A two-dimensional donor in a lens-shaped cavity

Hard parabolas keep an electron to r + z < 3 and r − z < 4, with H = −½∇² − 1/r, in effective atomic units. Enclose E, the lowest level that is even in y, in the continuum (y, z) plane.

Bounds are rounded outwards (lower ones down, upper ones up), as are the least and greatest ratios before they are added. Gaps come from the printed numbers.

The cavity runs from z = −2 to 1.5, so the free atom gives E ≥ −2. The disc of radius 1.5 about the nucleus fits inside, so a local-energy bound in it gives E ≤ −1.892. The disc of radius 3.5 contains the cavity, so a local-energy bound in it gives E ≥ −2.000.

With ξ = r + z, η = r − z and ψ = f(ξ)g(η), r(H − ε)ψ/ψ = α(ξ) + β(η) − 1, where
  αf = −ξf″ − ½f′ − ½εξf,
  βg = −ηg″ − ½g′ − ½εηg.
For positive f and g that vanish at the wall, min α + min β ≥ 1 proves E ≥ ε, and max α + max β ≤ 1 proves E ≤ ε, since (H − ε)ψ/ψ then has one sign (Barta). Put ξ = 3t in f and η = 4t in g, with derivatives in t from now on. When a quotient's numerator and denominator are expanded in t^j(1 − t)^(n − j), it is a weighted mean of the ratios of their coefficients.

At ε = −2.5:
  αf = −(1/3)t f″ − (1/6)f′ + 3.75t f, and a finite α needs f″(1) = −½f′(1),
  f = (1 − t)(16 − 30t + 28t² − 13t³ + 3t⁴) = 16 − 46t + 58t² − 41t³ + 16t⁴ − 3t⁵,
  α = (23/3 + (29/3)t − (181/3)t² + 82.5t³ − 48.75t⁴ + 11.25t⁵)/(16 − 30t + 28t² − 13t³ + 3t⁴),
  with ratios (23/3)/16 ≈ 0.4792, 48/50 ≈ 0.9600, 55/68 ≈ 0.8088, (217/6)/51 ≈ 0.7092, 12.25/21 ≈ 0.5833, 2/4 ≈ 0.5000.
  βg = −0.25t g″ − 0.125g′ + 5t g, and a finite β needs g″(1) = −½g′(1),
  g = (1 − t)(39 − 124t + 197t² − 187t³ + 111t⁴ − 38t⁵ + 6t⁶) = 39 − 163t + 321t² − 384t³ + 298t⁴ − 149t⁵ + 44t⁶ − 6t⁷,
  β = (20.375 − 25.375t − (963/8)t² + 441.625t³ − 640.25t⁴ + 486.75t⁵ − 190t⁶ + 30t⁷)/(39 − 124t + 197t² − 187t³ + 111t⁴ − 38t⁵ + 6t⁶),
  with ratios 20.375/39 ≈ 0.5224, 117.25/149 ≈ 0.7869, 155.25/272 ≈ 0.5708, 172.25/303 ≈ 0.5685, 128.125/218 ≈ 0.5877, 59.25/102 ≈ 0.5809, 17.75/29 ≈ 0.6121, 2.75/4 ≈ 0.6875.
Since 0.479 + 0.522 > 1, E ≥ −2.5.

At ε = −1.5:
  αf = −(1/3)t f″ − (1/6)f′ + 2.25t f,
  f = (1 − t)(12 − 20t + 20t² − 11t³ + 3t⁴) = 12 − 32t + 40t² − 31t³ + 14t⁴ − 3t⁵,
  α = (16/3 − (23/3)t − (13/6)t² + 22.5t³ − 24.75t⁴ + 6.75t⁵)/(12 − 20t + 20t² − 11t³ + 3t⁴),
  with ratios (16/3)/12 ≈ 0.4444, 19/40 ≈ 0.4750, 20.5/60 ≈ 0.3417, (70/3)/49 ≈ 0.4762, 9.75/21 ≈ 0.4643, 0/4 ≈ 0.0000.
  βg = −0.25t g″ − 0.125g′ + 3t g,
  g = (1 − t)(20 − 47t + 59t² − 44t³ + 21t⁴ − 6t⁵ + t⁶) = 20 − 67t + 106t² − 103t³ + 65t⁴ − 27t⁵ + 7t⁶ − t⁷,
  β = (8.375 − (89/8)t − 19t² + 71.5t³ − 85.625t⁴ + 51.625t⁵ − 18t⁶ + 3t⁷)/(20 − 47t + 59t² − 44t³ + 21t⁴ − 6t⁵ + t⁶),
  with ratios 8.375/20 ≈ 0.4188, 47.5/93 ≈ 0.5108, 90.125/197 ≈ 0.4575, 102.75/246 ≈ 0.4177, 81/195 ≈ 0.4154, 42.75/98 ≈ 0.4362, 11.25/29 ≈ 0.3879, 0.75/4 ≈ 0.1875.
Since 0.477 + 0.511 < 1, E ≤ −1.5.

Polynomials fitted to flatten α and β do better, and are checked exactly. Numerical solutions guide the fits and each ε. The ranges are taken at ε ≈ E, and gaps are relative to the free level's binding 2. Degrees 2, 3 and 4 gave no enclosure.
degree | range of α | range of β | lower | upper | relative gap | seconds
6 | 0.0086 | 0.036 | −2.07 | −1.86 | 0.11 | 0.1
8 | 1.2e-4 | 9.8e-4 | −1.9726 | −1.9678 | 0.0024 | 0.1
11 | 7.0e-8 | 1.4e-6 | −1.9702485 | −1.9702422 | 3.2e-6 | 0.2
15 | 9.3e-13 | 6.0e-11 | −1.97024533932 | −1.97024533906 | 1.3e-10 | 0.2
α and β approach the separation constants 0.5027 and 0.4973 (uncertified).

Varying the limit on r + z:
limit on r + z | lower | upper
2.1 | −1.8594 | −1.8593
2.7 | −1.9512 | −1.9511
3 | −1.9703 | −1.9702
4.2 | −1.9933 | −1.9932